Proving Temple's hypothesis for ¹Σ⁺, ³Σ⁺ and ³Π in NeO¹⁶⁺ at R = 0.4 bohr

Two electrons move in the continuum around fixed nuclei: Ne and O are a distance R apart, where R = 0.4. In atomic units Ĥ = h₁ + h₂ + 1/r₁₂, with h = −∇²/2 − 10/r_Ne − 8/r_O. Energies omit the nuclear repulsion, 80/0.4 = 200. The point group is C∞v, of whose rotations about the z axis only multiples of 45° are used to sort the states. In each of the sectors ¹Σ⁺ (totally symmetric), ³Σ⁺ and ³Π (transforming like x), the levels are E₀ ≤ E₁ ≤ …, with each multiplet counted once. How much repulsion must a bound on E₁ keep for Temple's inequality to bound E₀?

Bounds are rounded outwards (lower ones and ρ down, upper ones up). Gaps and widths come from the printed numbers, and the gaps are rounded up.

For a normalized ψ of K symmetrized correlated Gaussians, λ = ⟨Ĥ⟩ is an upper bound and r = (Ĥ − λ)ψ is the residual. If λ < ρ ≤ E₁, then (Ĥ − E₀)(Ĥ − ρ) ≥ 0, which gives Temple's E₀ ≥ λ − ‖r‖²/(ρ − λ). Even with half its kinetic energy, h is certified to stay above −128. So with T the electrons' kinetic energy and any s > 0, Ĥ + c ≥ (T + s)/2 for c = 256 + s/2. Dividing the product by Ĥ + c discounts the residual's short wavelengths, and gives the weighted bound E₀ ≥ λ − μ(ρ + c)/(ρ − λ) for a certified μ ≥ 2⟨r|(T + s)⁻¹|r⟩. Both norms are rounded up far enough to cover the rounding of λ.

The states of h below −14 are counted by the eigenvalues above 1 of its Birman–Schwinger kernel. Expanding that in 1300 Sturmians, with a bound on the rest, shows that eigenvalue number 14 is at most 0.949, so there are only 13: 5×σ + 3×π + δ. Gaussian orbitals |i⟩ approximate those, and 3×σ + 2×π more, marked °, allow for correlation. Bounds on their residuals prove h ≥ Σ eᵢ|i⟩⟨i| − 14(1 − P), where P projects on all 20. These are the main ones used below, with their radius about the centre of charge, their mean inverse distance from each kind of centre (which shows where they sit) and their e:

orbital | √⟨r²⟩ | ⟨1/r_Ne⟩ | ⟨1/r_O⟩ | e
1σ | 0.232 | 9.22 | 3.15 | −71.280
2σ | 0.290 | 3.71 | 7.80 | −54.132
1π | 0.422 | 2.88 | 2.57 | −29.662
3σ | 0.588 | 2.67 | 1.85 | −24.704
4σ | 0.48 | 2.90 | 2.98 | −22.205
5σ | 0.71 | 1.83 | 2.31 | −19.871
2π | 0.61 | 2.06 | 2.12 | −18.658
3π | 0.92 | 1.48 | 1.39 | −14.639
6σ° | 0.55 | 4.45 | 2.83 | −10.742
7σ° | 0.45 | 6.02 | 5.39 | −8.493
4π° | 0.53 | 3.28 | 3.51 | −5.818
5π° | 0.62 | 3.62 | 2.67 | −2.692

Without repulsion a configuration has its bare energy, the sum of its e. A state with an electron outside P is only known to lie above −71.280 − 14 = −85.280, a ceiling on every bound from these orbitals. Bazley's projection restores part of the repulsion: by Cauchy–Schwarz, 1/r₁₂ is at least the operator that is (Q r₁₂ Q)⁻¹ on a set Q of configurations and 0 elsewhere, so that replacement lowers every level. A bound is set either by an eigenvalue of the matrix inside Q or by something left outside. Q starts from the lowest two configurations. Each later step adds the lowest one outside if that holds the bound down, and otherwise the one that gains most at that step. The first few give a certificate: with their bare energies D on a diagonal and a rounded matrix M ≥ Q r₁₂ Q, completing squares in D + M⁻¹ − x leaves as many negative ones as there are eigenvalues below x. That is done with the exact M⁻¹ and shown rounded, without terms under 0.0005, and rounding M and x can leave it a little below the table's row for the same configurations. The conclusions use each table's last row, and not these short certificates. Each table also shows how far below λ the two bounds on E₀ fall with that ρ, rounded up.

¹Σ⁺ has 8·9/2 (σ⊗σ) + 5·6/2 (π⊗π) + 1·2/2 (δ⊗δ) = 52 configurations. With K = 256 (35 s), λ = −137.098130, ‖r‖² = 39.3, s = 50, c = 281 and μ = 1.74×10⁻⁵.

added to Q | its bare energy | ρ set by | ρ | ρ − λ | Temple gap | weighted gap
nothing |  | 1σ 2σ | −125.42 | 11.678130 | 3.37 | 0.000232
(1σ)² | −71.280 − 71.280 = −142.560 | 1σ 2σ | −125.42 | 11.678130 | 3.37 | 0.000232
1σ 2σ | −71.280 − 54.132 = −125.412 | Q's matrix | −122.32 | 14.778130 | 2.66 | 0.000187
(2σ)² | −54.132 − 54.132 = −108.264 | Q's matrix | −122.24 | 14.858130 | 2.65 | 0.000186
1σ 4σ | −71.280 − 22.205 = −93.485 | Q's matrix | −122.18 | 14.918130 | 2.64 | 0.000186
1σ 7σ° | −71.280 − 8.493 = −79.773 | Q's matrix | −122.11 | 14.988130 | 2.63 | 0.000185
1σ 5σ | −71.280 − 19.871 = −91.151 | Q's matrix | −122.05 | 15.048130 | 2.62 | 0.000184
all 52 |  | Q's matrix | −121.71 | 15.388130 | 2.56 | 0.000181

Dropping the repulsion already gives ρ > λ. For the first three, with x = −122.242:

rows of M | rows of M⁻¹, to four decimals | diagonal of D + M⁻¹ − x
0.246  −0.069  0.044 | 4.3623  0.7733  −0.4493 | −15.9557
−0.069  0.348  −0.071 | 0.7733  3.1539  0.6226 | −0.0161
0.044  −0.071  0.305 | −0.4493  0.6226  3.4884 | 17.4664

The quadratic form is about 17.466(v₃ − 0.026v₁ + 0.036v₂)² − 15.967(v₁ − 0.049v₂)² + 0.0007v₂². Outside Q nothing is below 1σ 3σ at −95.984, so E₁ ≥ −122.242, against the table's −122.24.

³Σ⁺ has 8·7/2 (σ⊗σ) + 5·4/2 (π⊗π) = 38 configurations. With K = 256 (28 s), λ = −122.853825, ‖r‖² = 36.1, s = 50, c = 281 and μ = 2.18×10⁻⁵.

added to Q | its bare energy | ρ set by | ρ | ρ − λ | Temple gap | weighted gap
nothing |  | 1σ 3σ | −95.99 | 26.863825 | 1.35 | 0.000151
1σ 2σ | −71.280 − 54.132 = −125.412 | 1σ 3σ | −95.99 | 26.863825 | 1.35 | 0.000151
1σ 3σ | −71.280 − 24.704 = −95.984 | Q's matrix | −94.19 | 28.663825 | 1.26 | 0.000143
1σ 6σ° | −71.280 − 10.742 = −82.022 | Q's matrix | −94.06 | 28.793825 | 1.26 | 0.000142
2σ 5σ | −54.132 − 19.871 = −74.003 | Q's matrix | −94.05 | 28.803825 | 1.26 | 0.000142
1π 5π° | −29.662 − 2.692 = −32.354 | Q's matrix | −94.04 | 28.813825 | 1.26 | 0.000142
1π 3π | −29.662 − 14.639 = −44.301 | Q's matrix | −94.03 | 28.823825 | 1.26 | 0.000142
all 38 |  | Q's matrix | −93.96 | 28.893825 | 1.25 | 0.000142

Dropping the repulsion already gives ρ > λ. For the first three, with x = −94.068:

rows of M | rows of M⁻¹, to four decimals | diagonal of D + M⁻¹ − x
0.436  −0.018  −0.017 | 2.3020  0.1023  0.1086 | −29.0420
−0.018  0.559  −0.145 | 0.1023  1.9399  0.5695 | 0.0239
−0.017  −0.145  0.497 | 0.1086  0.5695  2.1819 | 14.2279

The quadratic form is about −29.042(v₁ − 0.004v₂ − 0.004v₃)² + 14.228(v₃ + 0.040v₂)² + 0.0015v₂². Outside Q nothing is below 1σ 4σ at −93.485, so E₁ ≥ −94.068, against the table's −94.06.

³Π has 8·5 (σ⊗π) + 5·1 (π⊗δ) = 45 configurations. With K = 256 (44 s), λ = −98.41472, ‖r‖² = 48.6, s = 50, c = 281 and μ = 0.000162. This ψ also reaches ³Φ, which Bazley's bound puts above −85.280.

added to Q | its bare energy | ρ set by | ρ | ρ − λ | Temple gap | weighted gap
nothing |  | 1σ 2π | −89.94 | 8.47472 | 5.74 | 0.00366
1σ 1π | −71.280 − 29.662 = −100.942 | 1σ 2π | −89.94 | 8.47472 | 5.74 | 0.00366
1σ 2π | −71.280 − 18.658 = −89.938 | Q's matrix | −88.30 | 10.11472 | 4.81 | 0.00309
1σ 4π° | −71.280 − 5.818 = −77.098 | Q's matrix | −88.16 | 10.25472 | 4.74 | 0.00305
2σ 1π | −54.132 − 29.662 = −83.794 | Q's matrix | −88.16 | 10.25472 | 4.74 | 0.00305
1σ 5π° | −71.280 − 2.692 = −73.972 | Q's matrix | −88.15 | 10.26472 | 4.74 | 0.00305
3σ 2π | −24.704 − 18.658 = −43.362 | Q's matrix | −88.15 | 10.26472 | 4.74 | 0.00305
all 45 |  | Q's matrix | −88.12 | 10.29472 | 4.73 | 0.00304

Dropping the repulsion already gives ρ > λ. For the first three, with x = −88.163:

rows of M | rows of M⁻¹, to four decimals | diagonal of D + M⁻¹ − x
0.460  −0.051  −0.010 | 2.1999  0.2121  0.1117 | −10.5791
−0.051  0.616  −0.165 | 0.2121  1.7978  0.5858 | 0.0228
−0.010  −0.165  0.510 | 0.1117  0.5858  2.1525 | 13.2175

The quadratic form is about 13.218(v₃ + 0.008v₁ + 0.044v₂)² − 10.580(v₁ − 0.020v₂)² + 0.0009v₂². Outside Q nothing is below 1σ 3π at −85.919, so E₁ ≥ −88.163, against the table's −88.16.

Below, E₀ is enclosed by λ and the smallest gap. Separate Ritz calculations bound E₁ from above. The width of E₀'s enclosure is given relative to the ionization energy (the ion's ground energy, from a separate trial function, less this level's upper bound: −71.274 + 137.098 = 65.824 for ¹Σ⁺, −71.274 + 122.853 = 51.579 for ³Σ⁺, −71.274 + 98.414 = 27.140 for ³Π).

sector | leading configurations of E₀ → E₁ (uncertified) | E₀ | width | E₁ | E₁ − E₀
¹Σ⁺ | (1σ)² (99%) → 1σ 2σ (98%) | [−137.098311, −137.098130] | 0.00027% | [−121.71, −121.330] | [15.388, 15.769]
³Σ⁺ | 1σ 2σ (over 99%) → 1σ 3σ (over 99%) | [−122.853967, −122.853825] | 0.00028% | [−93.96, −93.891] | [28.893, 28.963]
³Π | 1σ 1π (over 99%) → 1σ 2π (over 99%) | [−98.41776, −98.41472] | 0.011% | [−88.12, −87.992] | [10.294, 10.426]

The second Ritz value of ψ's Gaussians, −93.631 in ³Σ⁺ and −87.921 in ³Π, is above E₁ and would be a false ρ. The lowest triplet is ³Σ⁺, as the same methods give ³Π ≥ −98.41776, ³Δ ≥ −85.925 and at least −85.280 in every other sector.